Weighted cluster bounds for the Hubbard model on the Cairo pentagonal lattice at n = 1

Spin-½ electrons move on an infinite two-dimensional lattice with sites A, B, C, D, E and F in each cell. Each cell's bonds, with the far end's cell offset in brackets, are of two types:
  α: A–C, A–E, B–D, B–E, B–F(1,0), D–A(1,0), B–C(0,1), F–A(0,1)
  β: C–D, E–F
Coordination numbers are 4 for A and B, and 3 for C, D, E and F.

  H = −Σ_bonds t T_ij + Σ_sites U d_i,

with T_ij = Σ_σ (c†_iσ c_jσ + h.c.), n_i = n_i↑ + n_i↓ and d_i = n_i↑ n_i↓. Here t = 1 and U = 12. There is n = 1 electron per site, and e is the ground-state energy per site. How well do clusters of 2 to 8 sites, and stars, bound e from below?

Bounds are rounded outwards (lower ones down, upper ones up), and levels are rounded down unless marked “about”. Unless stated otherwise, gaps and percentages come from the printed numbers.

Single bonds. Sharing each site's terms equally among its bonds writes H − μ Σ n_i, with μ = 6, as a sum of two-site operators h.
  α, 8 per cell (1 = A, 2 = C): h = −T_12 + 3 d_1 + 4 d_2 − 1.5 n_1 − 2 n_2. Its covalent and even ionic singlets form [[−3.5, −2], [−2, 0]]. With N = 0 to 4 electrons the lowest levels are 0, −1.75 − 0.25√17 ≥ −2.7808, −1.75 − 0.25√113 ≥ −4.4076, −1.75 − 0.25√17 ≥ −2.7808 and 0.
  β, 2 per cell (1 = C, 2 = D): h = −T_12 + 4(d_1 + d_2) − 2(n_1 + n_2). Its covalent and even ionic singlets form [[−4, −2], [−2, 0]]. The levels are 0, −3, −2 − 2√2 ≥ −4.8285, −3 and 0.
A cell has ⟨Σ n_i⟩ = 6, so e ≥ [8 × (−4.4076) + 2 × (−4.8285) + 6 × 6]/6 = −1.4863.

Stars. Give each site its own terms, with μ = 6, and half of each of its bonds. Its neighbours then enter through a single orbital 2, with hopping ½√(Σt²).
  A and B: Σt² = 4 × 1², so h = −T_12 + 12 d_1 − 6 n_1, with lowest levels 0, −3 − √10 ≥ −6.1623, −3 − √13 ≥ −6.6056, −3 − √10 ≥ −6.1623 and 0 for N = 0 to 4.
  C, D, E and F: Σt² = 3 × 1², so h = −√0.75 T_12 + 12 d_1 − 6 n_1, with lowest levels 0, −3 − 0.5√39 ≥ −6.1225, −3 − 2√3 ≥ −6.4642, −3 − 0.5√39 ≥ −6.1225 and 0 for N = 0 to 4.
So e ≥ [2 × (−6.6056) + 4 × (−6.4642) + 6 × 6]/6 ≥ −0.5114.

Upper bounds come from trial states. Uncorrelated sites, filled at random so as to minimize just the on-site terms, have energy 0. A Hartree–Fock state in a doubled cell (local spins up to 0.48, hardly any net spin) gives e ≤ −0.2422. Separate strips holding 9/10 of the bonds, in matrix-product states of bond dimension 120, give e ≤ −0.2711. A gap is the distance from a lower bound to −0.2711, relative to the energy 0.2711 gained over the uncorrelated sites.

Anderson's clusters. Averaging a ground state over the lattice's symmetries keeps its energy and gives equivalent terms equal means. The equivalent sites are A ~ B and C ~ D ~ E ~ F. So if a cluster operator h has the same total coefficient, for each type of term, as one cell of H − μ Σ n_i, then 6e − 6μ = ⟨h⟩, which is at least the lowest level λ of h over all sectors of particle number and Sᶻ. Each bound has its own best μ, and a cluster's means refer to a mixture of the lowest states of h with the right density. The table gives the lower bound on e when each total is shared equally, and when the shares are optimized. Sites are named by position, so B10 is site B of cell (1,0).
row | sites | shape | bonds | largest sector | equal weights | optimized | gap | seconds
(a) | A00 C00 D00 | path | 1α 1β | 9 | −1.3610 | −1.0501 | 287% | 0.1
(b) | A00 C00 D00 E00 | path | 2α 1β | 36 | −0.8319 | −0.7185 | 165% | 0.1
(c) | A00 B00 E00 F00 | star | 2α 1β | 36 | −0.8119 | −0.5734 | 112% | 0.1
(d) | A00 B00 C00 D00 E00 | 5-ring | 4α 1β | 100 | −0.5484 | −0.5416 | 99.8% | 0.1
(e) | A00 B00 C00 D00 A10 | tree | 3α 1β | 100 | −0.7205 | −0.5734 | 112% | 0.2
(f) | A00 B00 C00 D00 E00 F00 | 5-ring, one dangling site | 4α 2β | 400 | −0.6387 | −0.4760 | 76% | 0.5
(g) | B00 A01 B01 C01 D01 A11 | tree | 4α 1β | 400 | −0.5623 | −0.5623 | 107% | 0.2
(h) | A00 B00 C00 D00 E00 F00 C01 | 5-ring, two dangling sites | 5α 2β | 1225 | −0.5659 | −0.4343 | 60% | 2
(i) | A00 B00 D00 E00 F00 C01 F10 | tree | 5α 1β | 1225 | −0.6455 | −0.4111 | 52% | 2
(j) | B00 D00 A10 B10 E10 F10 A11 C11 | two 5-rings | 8α 1β | 4900 | −0.5011 | −0.4443 | 64% | 3
(k) | B00 C00 D00 A10 B10 E10 F10 A11 | 5-ring, three dangling sites | 6α 2β | 4900 | −0.5705 | −0.4384 | 62% | 9
With equal weights (f), (g), (h), (i) and (k) each lose to some smaller cluster. Optimized, (f) with 6 sites beats every equal-weight row. At equal size, optimized (i) beats (h) and (k) beats (j) despite having fewer bonds.

Number the sites as listed, from 1. Row (a) has bonds α 12, β 23. Its optimized weights, at μ = 6, round to
  h = −8 T_12 − 2 T_23 + 24 d_1 + 48.02 d_2 − 0.02 d_3 − 12 n_1 − 24.01 n_2 + 0.01 n_3.
With 0, 1, 2, … electrons the lowest levels are about 0.00, −28.12, −42.299, −42.301, −42.299, −28.12, 0.00. The proved minimum gives e ≥ [−42.3007 + 6 × 6]/6 ≥ −1.0502. A separate certificate, not shown, has less rounded coefficients, and its own minimum over all particle numbers gives −1.0501.

Row (d) has bonds α 13 15 24 25, β 34. Its optimized weights, at μ = 6.03, round to
  h = −3.86(T_13 + T_24)/2 − 4.14(T_15 + T_25)/2 − 2 T_34 + 24(d_1 + d_2)/2 + 29.86(d_3 + d_4)/2 + 18.14 d_5 − 12.06(n_1 + n_2)/2 − 15.02(n_3 + n_4)/2 − 9.1 n_5.
The levels are about 0.00, −11.49, −21.82, −29.23, −35.15, −39.430, −36.19, −29.57, −21.65, −11.36, −0.36. The proved minimum gives e ≥ [−39.4298 + 6.03 × 6]/6 ≥ −0.5417. A separate certificate with less rounded coefficients gives −0.5416.

Row (f) has bonds α 13 15 24 25, β 34 56. Its optimized weights, at μ = 5.75, round to
  h = −1.91(T_13 + T_24)/2 − 6.09(T_15 + T_25)/2 − 0.58 T_34 − 1.42 T_56 + 24(d_1 + d_2)/2 + 6.06(d_3 + d_4)/2 + 42.06 d_5 − 0.12 d_6 − 11.5(n_1 + n_2)/2 − 2.39(n_3 + n_4)/2 − 20.66 n_5 + 0.05 n_6.
The levels are about 0.00, −21.90, −29.59, −34.66, −36.51, −37.353, −37.357, −37.353, −36.10, −33.44, −27.79, −19.62, 3.00. The proved minimum gives e ≥ [−37.3569 + 5.75 × 6]/6 ≥ −0.4762. A separate certificate with less rounded coefficients gives −0.4760.

Row (i) has bonds α 14 23 24 26 27, β 45. In its certificate, at μ = 6, h is the sum over rows of the coefficient times the average of the operators.
operators | equal share | mean at equal shares (uncertified) | optimized coefficient, rounded
T_ij on α bonds, total −8:
  T_14 | 1/5 | 0.58 | −1.61
  T_23, T_26, T_27 | 3/5 | 0.67 | −3.27
  T_24 | 1/5 | 0.44 | −3.12
d_i on A and B, total 24:
  d_1 | 1/2 | 0.02 | −0.14
  d_2 | 1/2 | 0.08 | 24.14
d_i on C, D, E and F, total 48:
  d_3, d_6, d_7 | 3/5 | 0.03 | 3.64
  d_4 | 1/5 | 0.08 | 41.16
  d_5 | 1/5 | 0.05 | 3.2
n_i on A and B, total −12:
  n_1 | 1/2 | 1.00 | 0.07
  n_2 | 1/2 | 1.00 | −12.07
n_i on C, D, E and F, total −24:
  n_3, n_6, n_7 | 3/5 | 1.00 | −1.82
  n_4 | 1/5 | 1.00 | −20.58
  n_5 | 1/5 | 1.00 | −1.6
The terms that leave no choice add −2 T_45.
The levels are about 0.00, −21.90, −34.46, −36.21, −37.38, −37.90, −38.40, −38.466, −38.40, −37.90, −37.38, −36.21, −34.46, −21.90, 0.00. The proved minimum gives e ≥ [−38.4661 + 6 × 6]/6 ≥ −0.4111. Equal weights let ⟨T_23⟩ exceed ⟨T_24⟩ by 0.23, and the optimum brings both to about 0.49.

Reweighting (i) gains 0.2344, or 63% of its gap at equal weights. By the unrounded bounds of separate runs, reweighting only d_i gives 18% of that gain, only T_ij gives 3% and only n_i gives under 1%. Reweighting all but d_i gives 3%, all but T_ij gives 73% and all but n_i gives 28%.

The gap 0.1400 of (i) splits among the terms of H by the difference of their uncertified means:
term | coefficient per site | mean in the bound | in the best trial state | part of the gap
T_ij on α bonds | −4/3 | 0.49429 | 0.29108 | 0.271
T_ij on β bonds | −1/3 | 0.56444 | 0.41261 | 0.051
d_i on A and B | 4 | 0.04294 | 0.02327 | −0.079
d_i on C, D, E and F | 8 | 0.03305 | 0.02018 | −0.103

Result: −0.4111 ≤ e ≤ −0.2711, a gap of 52%. The lower bound comes from row (i), as worked above. The best mean-field energy found, −0.2422, is too high by 0.0289 to 0.1689.